# A lower bound from sets of anticommuting Pauli strings: two As–H σ bonds of arsine

Arsine (AsH₃, SMILES [AsH3]). Bond lengths in Å: As–H2, As–H3 1.50. We keep 4 electrons in 4 atom-centred combinations of RHF/def2-SVP orbitals, and freeze the other 32. They are 1 = sp(As→H2), 2 = s(H2), 3 = sp(As→H3), 4 = s(H3). Only the Coulomb integrals (pp|qq) and the larger exchange integrals (pq|pq) are kept, and the mean field of the others is included in h.

H = Σ h_pq E_pq + ½ Σ (pq|rs) (E_pq E_rs − δ_qr E_ps), where E_pq = a†_p↑ a_q↑ + a†_p↓ a_q↓. It is defined by these rounded integrals, in units of 5 millihartree, with h_pq = h_qp and (pq|rs) = (qp|rs) = (rs|pq). Any others are zero.
h11 = −276, h22 = −287, h33 = −276, h44 = −287, h12 = −55, h13 = −4, h14 = −14, h23 = −14, h34 = −55
(11|11) = 93, (11|22) = 77, (11|33) = 79, (11|44) = 59, (22|22) = 156, (22|33) = 59, (22|44) = 47, (33|33) = 93, (33|44) = 77, (44|44) = 156
(13|13) = 9

Proved bounds are rounded outwards, and the gaps between them come from the printed numbers. Means, estimates and other approximate numbers below are rounded one at a time, so a list of them can miss its exact total in the last digit, and one that shows as zero may just be small. The bounds and gains that are used to compare choices come from unrounded coefficients, so a proof with rounded ones can differ from them. Choices that are combined are tuned again together, so their gains do not simply add.

The aim is to bound the lowest energy E with two up and two down electrons from below, mainly by using which terms of H anticommute.

## Pauli strings

Give each spin orbital a qubit, and write a string as its 4 up qubits, a dot and its 4 down qubits. The Jordan–Wigner mapping turns an occupation into (1 − Z)/2, and a hop a†_p a_q + a†_q a_p into (XZ…ZX + YZ…ZY)/2, running from p to q. With fixed numbers of up and down electrons, exchanging X and Y in a half that has an even number of each, as all of ours do, leaves a string's mean unchanged, and so does exchanging the two halves, in a ground state that is even or odd under reversing all spins. So we may add up the coefficients of such equivalent strings, and later use whichever of them is convenient. Then E is the mean, in that ground state, of
−608 + 19 ZIII·IIII + 26 IZII·IIII + 19 IIZI·IIII + 26 IIIZ·IIII + 38.5 ZZII·IIII + 35 ZIZI·IIII + 29.5 ZIIZ·IIII + 23.25 ZIII·ZIII + 38.5 ZIII·IZII + 39.5 ZIII·IIZI + 29.5 ZIII·IIIZ + 29.5 IZZI·IIII + 23.5 IZIZ·IIII + 39 IZII·IZII + 29.5 IZII·IIZI + 23.5 IZII·IIIZ + 38.5 IIZZ·IIII + 23.25 IIZI·IIZI + 38.5 IIZI·IIIZ + 39 IIIZ·IIIZ − 110 XXII·IIII − 8 XZXI·IIII − 28 XZZX·IIII − 28 IXXI·IIII − 110 IIXX·IIII + 9 XZXI·XZXI

Each string P has P² = 1, so 1 ± P = (1 ± P)²/2 is a square. Bounding every string by itself gives E ≥ −608 − 901 = −1509.

## A trial state

H is small enough to diagonalize numerically, so we use the ground state and its energy to choose a short trial state, allowing up to nine configurations and 36 determinants in all. For an upper bound, mix these configurations, where |02↑↓⟩ means a†_2↑ a†_2↓ a†_3↑ a†_4↓ acting on the vacuum, and so on:
φ1 = |↑↓↑↓⟩ − |↑↓↓↑⟩ − |↓↑↑↓⟩ + |↓↑↓↑⟩
φ2 = |↑↓02⟩ − |↓↑02⟩ + |02↑↓⟩ − |02↓↑⟩
φ3 = |20↑↓⟩ − |20↓↑⟩ + |↑↓20⟩ − |↓↑20⟩
φ4 = |2002⟩ + |0220⟩
φ5 = |0202⟩
φ6 = |2020⟩
φ7 = |2↑↓0⟩ − |2↓↑0⟩ + |↑02↓⟩ − |↓02↑⟩
The determinant |↑↓↑↓⟩ has the energy −276 − 287 − 276 − 287 + 77 + 79 + 59 + 59 + 47 + 77 − 9 = −737. By the Slater–Condon rules, the lower triangle of ⟨φi|H + 737|φj⟩ is
φ1: 18
φ2: −440, 180
φ3: −440, 0, 236
φ4: 0, −220, −220, 192
φ5: 0, −220, 0, 0, 89
φ6: 0, 0, −220, 0, 0, 117
φ7: 56, 0, 16, 0, 0, −56, 308
Take ψ = 20 φ1 + 17 φ2 + 15 φ3 + 13 φ4 + 14 φ5 + 11 φ6 − φ7. Then ⟨ψ|H + 737|ψ⟩ = −748371 and ⟨ψ|ψ⟩ = 4315, so E ≤ −737 − 748371/4315 ≤ −910.43.

## Using the numbers of electrons

A term c P wastes |c| + c ⟨P⟩, which we work out, like the later slacks and sums of squares, from unrounded means. In ψ, the strings with only Z waste about 519.9, because they can't all take their best signs at once, and the others waste 78.6. But the numbers of electrons are fixed, so
M↑ = ZIII·IIII + IZII·IIII + IIZI·IIII + IIIZ·IIII
is zero. So we can add ½ (M B + B M) for any B, which is the product M B without the pairs of strings that anticommute. Each string in B adds its coefficient to all its products with a single Z, so it can reduce several of them at once. We can also subtract a product (1 ± P)(1 ± P′) of commuting strings, which is a square, and wastes little if one factor nearly vanishes in ψ. We let B have a constant, each single Z and each hop with a nonzero (pq|rr), and allow every product in which P and P′ are single Z, or are ZZ that share a Z. We expect good multiples to cancel the strings whose signs are wrong for ψ, and to leave large ones with the right sign, as the next step will need those. To find the multiples, we don't use ψ, but look ahead, and tune them for a high bound together with sets of anticommuting strings of any size, with a small penalty on the products. We keep those multiples throughout, though others may suit single strings or pairs better. With multiples that were tuned numerically, together with anticommuting sets, adding
M↑ (−26 − 17 ZIII·IIII − 11.25 IZII·IIII − 18 IIZI·IIII − 12.25 IIIZ·IIII − 19.75 IIII·ZIII − 11.75 IIII·IZII − 19.75 IIII·IIZI − 11.75 IIII·IIIZ)
and subtracting
7(1 + ZZII·IIII)(1 + ZIII·IZII) + 7(1 + IIZZ·IIII)(1 + IIZI·IIIZ)
leaves the constant −680.5 and these strings.

| string | coefficient | mean in ψ |
| --- | --- | --- |
| ZIII·IIII | −7 | 0.05 |
| IIZI·IIII | −7 | 0.05 |
| ZZII·IIII | 3.25 | −1.00 |
| ZIIZ·IIII | 0.25 | 0.00 |
| ZIII·ZIII | 3.5 | −0.22 |
| ZIII·IIIZ | −2 | 0.00 |
| IZZI·IIII | 0.25 | 0.00 |
| IZII·IZII | 20.25 | −0.22 |
| IZII·IIZI | −2 | 0.00 |
| IIZZ·IIII | 1.25 | −1.00 |
| IIZI·IIZI | 3.5 | −0.22 |
| IIIZ·IIIZ | 20.25 | −0.22 |
| XXII·IIII | −110 | 0.97 |
| XZXI·IIII | −8 | 0.01 |
| XZZX·IIII | −28 | 0.00 |
| IXXI·IIII | −28 | 0.00 |
| IIXX·IIII | −110 | 0.97 |
| XZXI·XZXI | 9 | 0.00 |

The products waste about 0.0. Now the strings with only Z waste about 54.9 and the others 78.6, and bounding each by itself gives E ≥ −680.5 − 363.5 = −1044.

## Pairs of anticommuting strings

Two strings anticommute when the number of places at which they have different letters, neither of them I, is odd. If all the strings in A = Σ c P anticommute with each other, their cross terms cancel and A² = Σ c². So for any r ≥ √(Σ c²), r + A ≥ (r + A)²/2r ≥ 0, and the whole set costs r in place of Σ |c|. We take r to be that root, rounded up. A small term x that joins a large term z then adds only about x²/2z. So we expect a string whose mean is small to do best with a partner that is large and already has the right sign. A large string can be divided among several sets, and it is best divided in proportion to the sizes of its partners.

Searching numerically through the 56 inequivalent pairs for the best bound, and then dropping any that add little, gives these.

| set | r | slack in ψ |
| --- | --- | --- |
| −7 ZIII·IIII − 11.1 XXII·IIII | 13.13 | 2.00 |
| 3.5 ZIII·ZIII − 5.6 XXII·IIII | 6.61 | 0.40 |
| 20.25 IZII·IZII − 32.2 XXII·IIII | 38.04 | 2.28 |
| −16.7 XXII·IIII − 10.5 XZZX·IIII | 19.73 | 3.44 |
| −44.4 XXII·IIII − 28 IYYI·IIII | 52.5 | 9.19 |
| 20.25 IIIZ·IIIZ − 32.1 IIXX·IIII | 37.96 | 2.30 |
| −7 IIZI·IIII − 11.1 IIYY·IIII | 13.13 | 2.00 |
| 3.5 IIZI·IIZI − 5.6 IIYY·IIII | 6.61 | 0.40 |
| −8 XZXI·IIII − 12.7 IIYY·IIII | 15.01 | 2.54 |
| −2 ZIII·IIIZ − 3.2 IIII·IIXX | 3.78 | 0.66 |
| −17.5 IIII·XZZX − 27.8 IIII·IIXX | 32.85 | 5.73 |
| −2 IZII·IIZI − 3.2 IIII·IIYY | 3.78 | 0.66 |
| −14.3 IIYY·IIII + 9 XZXI·XZXI | 16.9 | 2.99 |

That leaves, outside any set,
3.25 ZZII·IIII + 0.25 ZIIZ·IIII + 0.25 IZZI·IIII + 1.25 IIZZ·IIII
whose sizes add up to 5, with a slack of about 0.51 in ψ.
Hence E ≥ −680.5 − 13.13 − 6.61 − 38.04 − 19.73 − 52.5 − 37.96 − 13.13 − 6.61 − 15.01 − 3.78 − 32.85 − 3.78 − 16.9 − 5 = −945.53.

## Larger sets

The same square shows that the means of anticommuting strings obey the uncertainty relation Σ ⟨P⟩² ≤ 1. The bound above, with its best shares, would be reached if each string had the mean −c/r of its set, or ±1 outside any set. A larger set can help only if those means break the relation. Repeat the numerical search, with sets of any size. Its result includes eight larger sets. The table has the three with the largest r, and for comparison four random sets, cut to their three largest strings. The last column is what each would add alone to the pairs' bound (computed, not proved).

| source | strings | means that reach the bound | their sum of squares | the same sum in ψ | gain |
| --- | --- | --- | --- | --- | --- |
| the search | IIIZ·IIIZ, XZZX·IIII, IIXX·IIII | −0.53, 0.53, 0.85 | 1.28 | 0.99 | 7.0 |
| the search | IZII·IZII, XXII·IIII, IYYI·IIII | −0.53, 0.85, 0.53 | 1.28 | 0.99 | 7.0 |
| the search | IIZI·IIII, IXXI·IIII, IIYY·IIII, XZXI·XZXI | 0.53, 0.53, 0.85, −0.53 | 1.57 | 0.95 | 7.0 |
| random | ZIIZ·IIII, XXII·IIII, XZXI·IIII | −1.00, 0.85, 0.53 | 2.00 | 0.95 | 0.2 |
| random | IZZI·IIII, XXII·IIII, XZXI·XZXI | −1.00, 0.85, −0.53 | 2.00 | 0.95 | 0.2 |
| random | IZZI·IIII, XZXI·IIII, IIYY·IIII | −1.00, 0.53, 0.85 | 2.00 | 0.95 | 0.2 |
| random | XXII·IIII, XZZX·IIII, XZXI·XZXI | 0.85, 0.53, −0.53 | 1.28 | 0.95 | 2.8 |

In full, that search gives these sets.

| set | r | slack in ψ |
| --- | --- | --- |
| 3.5 ZIII·ZIII − 14.4 XXII·IIII − 3.1 XZXI·IIII − 3.7 XZZX·IIII | 15.59 | 0.76 |
| −2 ZIII·IIIZ − 8.2 XXII·IIII − 1.8 XZXI·IIII − 2.1 XZZX·IIII | 8.89 | 0.87 |
| 20.25 IZII·IZII − 62.7 XXII·IIII − 16 IYYI·IIII | 67.81 | 2.31 |
| 20.25 IIIZ·IIIZ − 15.9 XZZX·IIII − 63 IIXX·IIII | 68.06 | 2.27 |
| 3.5 IIZI·IIZI − 3.1 XZXI·IIII − 3.8 IXXI·IIII − 14.7 IIYY·IIII | 15.89 | 0.76 |
| −7 ZIII·IIII − 24.7 XXII·IIII − 6.3 XZZX·IIII + 3.9 XZXI·XZXI | 26.73 | 2.35 |
| −7 IIZI·IIII − 6.4 IXXI·IIII − 25.1 IIYY·IIII + 4 XZXI·XZXI | 27.13 | 2.36 |
| −2 IZII·IIZI − 1.8 IIII·IXXI − 7.2 IIII·IIYY + 1.1 XZXI·XZXI | 7.77 | 0.75 |

That leaves, outside any set,
3.25 ZZII·IIII + 0.25 ZIIZ·IIII + 0.25 IZZI·IIII + 1.25 IIZZ·IIII
whose sizes add up to 5, with a slack of about 0.51 in ψ.
Hence E ≥ −680.5 − 15.59 − 8.89 − 67.81 − 68.06 − 15.89 − 26.73 − 27.13 − 7.77 − 5 = −923.37.

## Result

So −923.37 ≤ E ≤ −910.43 is proved for this Hamiltonian. The window is 12.94 wide (about 65 millihartree). Diagonalizing in floating point gives E ≈ −910.80, which isn't part of the proof.